Stretching zero-point energy of 3-butyn-2-one

Consider the 8 bonds of 3-butyn-2-one (SMILES C#CC(C)=O), leaving out all other motion: 1 is C–C (1.513 Å, a = 1.87 Å⁻¹); 2 is C–C (1.466 Å, a = 1.93 Å⁻¹); 3 is C–C (1.213 Å, a = 1.89 Å⁻¹); 4 is C–O (1.212 Å, a = 2.22 Å⁻¹); 5 and 6 are C–H (1.103 Å, a = 1.93 Å⁻¹); 7 is C–H (1.098 Å, a = 1.92 Å⁻¹); 8 is C–H (1.075 Å, a = 1.87 Å⁻¹). With Δrᵢ a bond's extension and aᵢ its Morse parameter, let xᵢ = aᵢΔrᵢ ∈ ℝ, pᵢ = −i∂/∂xᵢ and yᵢ = 1 − exp(−xᵢ). Wilson's kinetic matrix and B3LYP/def2-SVP force constants, rounded and without couplings under 0.4%, give symmetric matrices g and f. In cm⁻¹, H = p·gp + y·fy, with

p·gp = 9.825p₁² + 10.47p₂² + 10.04p₃² + 12.12p₄² + 67.54(p₅² + p₆²) + 66.84p₇² + 63.4p₈² − 4.389p₁p₂ − 6.403p₁p₄ − 3.486(p₁p₅ + p₁p₆) − 3.356p₁p₇ − 10.25p₂p₃ − 6.211p₂p₄ − 9.929p₃p₈ − 3.054p₅p₆ − 3.578(p₅p₇ + p₆p₇),
y·fy = 31500y₁² + 32970y₂² + 119400y₃² + 68640y₄² + 35640(y₅² + y₆²) + 37120y₇² + 46060y₈² + 4925y₁y₂ + 8139y₁y₄ + 803.7(y₁y₅ + y₁y₆) + 381.2y₁y₇ + 1476y₂y₃ + 14590y₂y₄ − 1516y₃y₈ + 314.6y₅y₆.

Bound its lowest eigenvalue E. All claims are about this model, not about experiment.

Bounds, including any figure marked "at least", are rounded outwards (lower ones down, upper ones up); within lower bounds, ε and d·η/2 are rounded up, and the bonds' energies down. The percentages below come from the printed numbers.

Uncoupled, each bond would be a Morse oscillator with energy √(gᵢᵢfᵢᵢ) − gᵢᵢ/4, in all 553.860 + 584.916 + 1092.376 + 909.065 + 2·1534.606 + 1558.441 + 1693.010 = 9460.880. Since |2gᵢⱼpᵢpⱼ| ≤ ε(gᵢᵢpᵢ² + gⱼⱼpⱼ²) for ε = |gᵢⱼ|/√(gᵢᵢgⱼⱼ), and likewise for f, paying for the cross terms leaves the shares (0.287, 0.007, 0.303, 0.43, 0.882, 0.882, 0.88, 0.803) of the gᵢᵢ and (0.805, 0.757, 0.977, 0.758, 0.983, 0.983, 0.994, 0.989) of the fᵢᵢ. So E ≥ 266.69 + 42.75 + 594.95 + 519.42 + 2·1429.75 + 1458.47 + 1510.14 = 7251.92, and with one quantum in bond 2 the next level is at least 7337.31.

Completing a square with any vector field F(x) gives p·gp ≥ div F − F·g⁻¹F. Take F = N(y − η) for a matrix N with diagonal d, so that div F = Σdᵢ(1 − yᵢ), and put η = f⁻¹d/2. What remains is a quadratic form, and

E ≥ tr N − d·η/2 whenever f − Nᵀg⁻¹N ⪰ 0.

For N = diag(283.9, 225.1, 590, 614, 1469, 1469, 1485.3, 1521.6) that matrix has the pivots 20800, 24300, 60100, 23100, 3210, 2870, 1940, 16.6, and E ≥ 7657.9 − 60.24. The choice N = √(gf) makes the matrix vanish. Its trace is half the sum of the harmonic frequencies 785.2, 1125.1, 1812.4, 2207.0, 3042.1, 3130.9, 3182.3, 3469.4, which before their rounding is at least 9377.25. It has d = (526.13, 516.26, 1067.01, 887.54, 1550.84, 1550.84, 1574.57, 1704.06) and η = (0.00650, 0.00604, 0.00455, 0.00544, 0.0216, 0.0216, 0.0212, 0.0186), whose unrounded values give d·η/2 ≤ 74.09.

From above, take the product of exp(−bᵢ(1 − mᵢ)xᵢ + bᵢyᵢ), with b = (56.62, 56.12, 109.1, 75.26, 22.97, 22.97, 23.57, 26.95) and means ⟨y⟩ = m = (0.00689, 0.00708, 0.00466, 0.00548, 0.0216, 0.0216, 0.0212, 0.0186). Its energy is 4693.96 (kinetic) + 4693.57 (variances) + 75.15 (m·fm). Ritz's method multiplies it by polynomials in y. Each distance below is to the best opposite bound, 9303.16 or 9304.00, relative to the anharmonic correction 74.09.

method | bound | distance | time
N diagonal | ≥ 7597.66 | 2300% | 60 ms
N on bonds that meet (30 entries) | ≥ 9266.4 | 51% | 80 ms
N full (64 entries) | ≥ 9303.16 | 1.1% | 50 ms
degree 0 (1 function) | ≤ 9462.7 | 215% | 60 ms
degree 2 (45 functions) | ≤ 9321.8 | 25% | 60 ms
degree 4 (495 functions) | ≤ 9306.1 | 4.0% | 80 ms
degree 6 (3003 functions) | ≤ 9304.00 | 1.1% | 200 ms

Temple's inequality cannot start, since 7337.31 is 1970 below the trial energy. So 9303.16 ≤ E ≤ 9304.00 for 3-butyn-2-one, and the uncoupled value is too high by at least 150.

Forcing some entries of N to zero, and maximizing its trace again, shows what the 5 kinds of pair with the largest |NᵢⱼNⱼᵢ| are worth; the loss is the fall in the lower bound. Couplings are relative to the geometric mean of the diagonal, and the correlation of the y's is the Ritz state's.

pairs | bonds | in g | in f | correlation | loss
(2,3) | C–C, C–C | −0.500 | 0.012 | −0.270 | 400
(3,8) | C–C, C–H | −0.197 | −0.010 | −0.094 | 250
(1,4) | C–C, C–O | −0.293 | 0.088 | −0.184 | 170
(1,2) | C–C, C–C | −0.216 | 0.076 | −0.167 | 110
(2,4) | C–C, C–O | −0.276 | 0.153 | −0.219 | 98

For other masses, recalculate the full N, and the Ritz value at degree 6 with b and m adapted to the new g. A deuteron on bond 5 makes g₅₅ = 36.41 and 8897.32 ≤ E ≤ 8898.17. A deuteron on bond 7 makes g₇₇ = 36.03 and 8891.01 ≤ E ≤ 8891.86. A deuteron on bond 8 makes g₈₈ = 34.18 and 8846.42 ≤ E ≤ 8847.34. In this model deuterium therefore prefers bond 8 (C–H), by at least 43 cm⁻¹.

Gaps and ratios use the printed bounds unless stated. Intermediate decimals and uncertified values are each rounded from full precision. The final lower bound is that of the full N, kept to eight decimals.